Making a bootstrap see the offset charge of a circuit of four Josephson junctions on three islands

Superconducting islands 1, 2 and 3 and the ground, 0, are joined by the junctions 1–0, 2–0, 2–3 (flux phase π) and 3–0 (area 2). A junction of the default area, 1, has capacitance C and Josephson energy 0.5, in units of e²/2C. A further capacitance C joins each of 1–2 and 2–3. H = 4(n − g)ᵀc⁻¹(n − g) + V, where c is the capacitance matrix in units of C, nⱼ = −i ∂/∂φⱼ counts Cooper pairs, with no cut-off, the offset charges are g = (0.4, 0.25, 0.25), and
  V = −0.5 cos φ₁ − 0.5 cos φ₂ − cos φ₃ + 0.5 cos(φ₂ − φ₃).
Bound the ground energy E₀.

Bounds, including those on the charging energy, ε and the shift, are rounded outwards (lower ones down, upper ones up). Gaps and percentages come from the printed numbers.

Here c = [2, −1, 0; −1, 4, −2; 0, −2, 4], so the charging energy at g = 0 is 2.4n₁² + 1.6n₁n₂ + 0.8n₁n₃ + 1.6n₂² + 1.6n₂n₃ + 1.4n₃². With the offsets it is 2.4n₁² + 1.6n₁n₂ + 0.8n₁n₃ + 1.6n₂² + 1.6n₂n₃ + 1.4n₃² − 2.52n₁ − 1.84n₂ − 1.42n₃ + 0.9115. With uⱼ = exp(iφⱼ), n − g has the same commutators as n, so squares alone can't prove more than the ground energy at g = 0. But charges are integers, which makes each of these products P nonnegative:
  n₁(n₁ − 1), n₂(n₂ − 1), n₃(n₃ − 1), (n₁ + n₂)(n₁ + n₂ − 1), (n₁ + n₃)(n₁ + n₃ − 1), (n₂ + n₃)(n₂ + n₃ − 1), (n₁ − n₃)(n₁ − n₃ − 1), (n₁ − n₂)(n₁ − n₂ − 1), (n₂ − n₃)(n₂ − n₃ − 1), (n₁ + n₂ + n₃)(n₁ + n₂ + n₃ − 1)

Subtracting
  1.3n₁(n₁ − 1) + 0.4n₂(n₂ − 1) + 0.1n₃(n₃ − 1) + 0.4(n₁ + n₂)(n₁ + n₂ − 1) + 0.2(n₂ + n₃)(n₂ + n₃ − 1)
leaves the charging energy 0.7n₁² + 0.8n₁n₂ + 0.8n₁n₃ + 0.6n₂² + 1.2n₂n₃ + 1.1n₃² − 0.82n₁ − 0.84n₂ − 1.12n₃ + 0.9115, which is at least 0.5393 for all real n. Its offset can only raise the energy, so E₀ ≥ 0.5393 + min ε, where ε is the local energy of any exp F under 0.7n₁² + 0.8n₁n₂ + 0.8n₁n₃ + 0.6n₂² + 1.2n₂n₃ + 1.1n₃² + V. Take
  F = 0.38 cos φ₁ + 0.29 cos φ₂ + 0.48 cos φ₃ − 0.3 cos(φ₂ − φ₃)
  ∂₁F = −0.38 sin φ₁
  ∂₂F = −0.29 sin φ₂ + 0.3 sin(φ₂ − φ₃)
  ∂₃F = −0.48 sin φ₃ − 0.3 sin(φ₂ − φ₃)
  ε = −0.22499 − 0.234 cos φ₁ − 0.254 cos φ₂ − 0.472 cos φ₃ + 0.05054 cos 2φ₁ + 0.04408 cos(φ₁ + φ₂) + 0.07296 cos(φ₁ + φ₃) − 0.07296 cos(φ₁ − φ₃) − 0.04408 cos(φ₁ − φ₂) + 0.02523 cos 2φ₂ + 0.08352 cos(φ₂ + φ₃) + 0.26648 cos(φ₂ − φ₃) + 0.12672 cos 2φ₃ − 0.072 cos(φ₂ − 2φ₃) + 0.0225 cos(2φ₂ − 2φ₃)
A sum of squares proves ε ≥ −0.87, so E₀ ≥ −0.3307. On the charge states (0, 0, −1), (0, 0, 0), (0, 0, 1), (1, 0, −1), (1, 0, 0), (1, 0, 1),
  H = [3.7315, −0.5, 0, −0.25, 0, 0; −0.5, 0.9115, −0.5, 0, −0.25, 0; 0, −0.5, 0.8915, 0, 0, −0.25; −0.25, 0, 0, 2.8115, −0.5, 0; 0, −0.25, 0, −0.5, 0.7915, −0.5; 0, 0, −0.25, 0, −0.5, 1.5715],
and the vector (0.15, 1, 0.86, 0.19, 0.95, 0.49) gives E₀ ≤ 0.17.

Level L imposes ⟨O†O⟩ ≥ 0 on products of up to L of V's exponentials, or up to L − 1 and one charge, and ⟨O†PO⟩ ≥ 0 on products of up to L − 1. The duals are checked exactly. The gap is the distance to the best upper bound, relative to the shift E₀(g) − E₀(0) ≈ 0.496.

L | free moments | lower bound without P | with P | gap | seconds
1 | 38 | −0.59 | −0.25 | 0.68 | 0.06
2 | 340 | −0.4158 | 0.0628 | 0.051 | 11

A trial state with all |nⱼ| ≤ 9 gives E₀ ≤ 0.088. At g = 0, the last bound without P and a similar trial state put E₀(0) in [−0.4158, −0.4084], so the shift lies in [0.4712, 0.5038]. At level 2 the heaviest term with P is about 1.3 O†PO, with P = n₁(n₁ − 1) and O ≈ 1 − 0.1u₃ + 0.1u₃⁻¹ + 0.1u₂⁻¹ − 0.1u₁⁻¹, rounded to tenths and without any smaller terms.

kept at level 2 (selected cases) | lower bound | part of the full gain
no P | −0.4158 | 0%
only ⟨P⟩ ≥ 0 | −0.0717 | 71.9%
only single islands' P | 0.0052 | 88.0%
only P = n₁(n₁ − 1) | −0.1412 | 57.4%
only P = n₂(n₂ − 1) | −0.3567 | 12.3%
only P = n₃(n₃ − 1) | −0.3831 | 6.8%
only P = (n₁ + n₂)(n₁ + n₂ − 1) | −0.3074 | 22.6%
only P = (n₁ + n₃)(n₁ + n₃ − 1) | −0.3770 | 8.1%
only P = (n₂ + n₃)(n₂ + n₃ − 1) | −0.3366 | 16.5%
only P = (n₁ + n₂ + n₃)(n₁ + n₂ + n₃ − 1) | −0.4125 | 0.7%
everything | 0.0628 | 100%

The last optimum without P has ⟨n⟩ = g, and its least ⟨P⟩ is ⟨n₁(n₁ − 1)⟩ = −0.22, which no integer charge allows.

As the first offset varies, with the products P shifted to follow it:

g₁ | E₀, from level 2 and a trial state
0 | [−0.2630, −0.2563]
0.2 | [−0.1256, −0.1169]
0.6 | [−0.078, −0.065]
0.8 | [−0.2463, −0.2378]